A strict-correlation bound on the ground state of three electrons hopping on 6 sites of a triangular lattice

A finite lattice model has three spin-polarized electrons, at most one per site. Along two unit vectors at 60°, the sites are A (3,0), B (1,1), C (2,1), D (3,1), E (0,2), F (1,2):

      A
   B C D
  E F

The Coulomb pair energy 36/r is rounded to w = 36, 21, 18, 14 at squared distances r² = 1, 3, 4, 7. An attraction −w to each of B, C and F (−50 on the site itself) gives the rounded site energies v = A −75, B −122, C −122, D −75, E −93, F −122. With n_i counting the particles on site i, the Hamiltonian is Ĥ = T + Σ v_i n_i + W, where W is the total repulsion and T hops with amplitude −t = −10 along the bonds AC, AD, BC, BE, BF, CD, CF, EF. E₀ is its lowest eigenvalue.

Bounds are rounded outwards (lower ones down, upper ones up). Gaps come from the printed numbers.

The pair energies are
   B  C  D  E  F
A 21 36 36 14 18
B    36 18 36 36
C       36 21 36
D          14 21
E             36

Upper bounds. Without hopping, the best configuration (list of occupied sites) is BCF, with repulsion 36 + 36 + 36 = 108 and site energy −366, so E₀ ≤ −258. A trial vector from diagonalizing 20 states gives E₀ ≤ −278.121, with ⟨n⟩ = A 0.23, B 0.91, C 0.56, D 0.23, E 0.16, F 0.91. Gaps are relative to the 20.121 that hopping gains.

Lower bounds. For any potential u, Ĥ = (T + Σ (v_i + u_i) n_i) + (W − Σ u_i n_i). The first part describes free fermions, and is at least the sum of its lowest filled levels, which are rounded down here. The second is classical, and is at least its minimum over the 20 configurations.
1. Take u = 0. The filled levels sum to −145.635 − 118.557 − 112.000 = −376.192. The classical minimum is 64, at ADE. So E₀ ≥ −312.192 (gap 169%).
2. Take u = −v, which leaves bare hopping. The filled levels sum to −28.423 − 15.070 + 5.069 = −38.424. The classical minimum is 108 − 366 = −258, at BCF. So E₀ ≥ −296.424 (gap 91%).
3. Take the mean field of the trial occupations, Σ_{j≠i} w_ij ⟨n_j⟩, rounded and shifted: u = (0, 2, 19, 0, 18, 2). The filled levels sum to −139.254 − 110.000 − 105.975 = −355.229. The classical minimum is 71 − 37 = 34, at ACE (tied with CDE). So E₀ ≥ −321.229 (gap 214%).
4. Maximize over u, which is Kohn–Sham theory with the strictly correlated functional, and round: u = (0, 23, 33, 0, 8, 23). The filled levels sum to −121.762 − 97.580 − 89.000 = −308.342. The classical minimum is 75 − 46 = 29, at ABF (tied with BCE, BCF, BDF and CEF). So E₀ ≥ −279.342 (gap 6.1%).

Before u is rounded, mixtures of the free ground states and of the classical minima share one density, A 0.23, B 0.89, C 0.53, D 0.23, E 0.22, F 0.89 (uncertified; rounding makes them total 2.99). The determinant of the filled levels is itself a trial state, with energy at most −277.5. The gap of 1.221 has two sources: the trial vector lies 0.334 above step 4's sum of levels and 0.887 above its classical minimum. Eight of the vector's likeliest configurations are
configuration | repulsion W | Σu | W − Σu above its minimum | probability
BCF | 36 + 36 + 36 = 108 | 79 | 0 | 0.429
ABF | 21 + 18 + 36 = 75 | 46 | 0 | 0.192
BDF | 18 + 36 + 21 = 75 | 46 | 0 | 0.192
BCE | 36 + 36 + 21 = 93 | 64 | 0 | 0.049
CEF | 21 + 36 + 36 = 93 | 64 | 0 | 0.049
AEF | 14 + 18 + 36 = 68 | 31 | 8 | 0.014
BDE | 18 + 36 + 14 = 68 | 31 | 8 | 0.014
ABE | 21 + 14 + 36 = 71 | 31 | 11 | 0.012

Changing the hopping, with u optimized anew and each gap relative to that hopping's gain:
t | E₀ ≥, with u = 0 | E₀ ≥, best u | E₀ ≤ | gap
1 | −302.2 | −258.28704 | −258.28485 | 0.77%
2 | −302.5 | −259.1580 | −259.1278 | 2.7%
8 | −308.7 | −273.26 | −272.27 | 6.9%
10 | −312.2 | −279.342 | −278.121 | 6.1%
20 | −337.0 | −311.54 | −309.75 | 3.5%
80 | −544.5 | −534.50 | −531.42 | 1.1%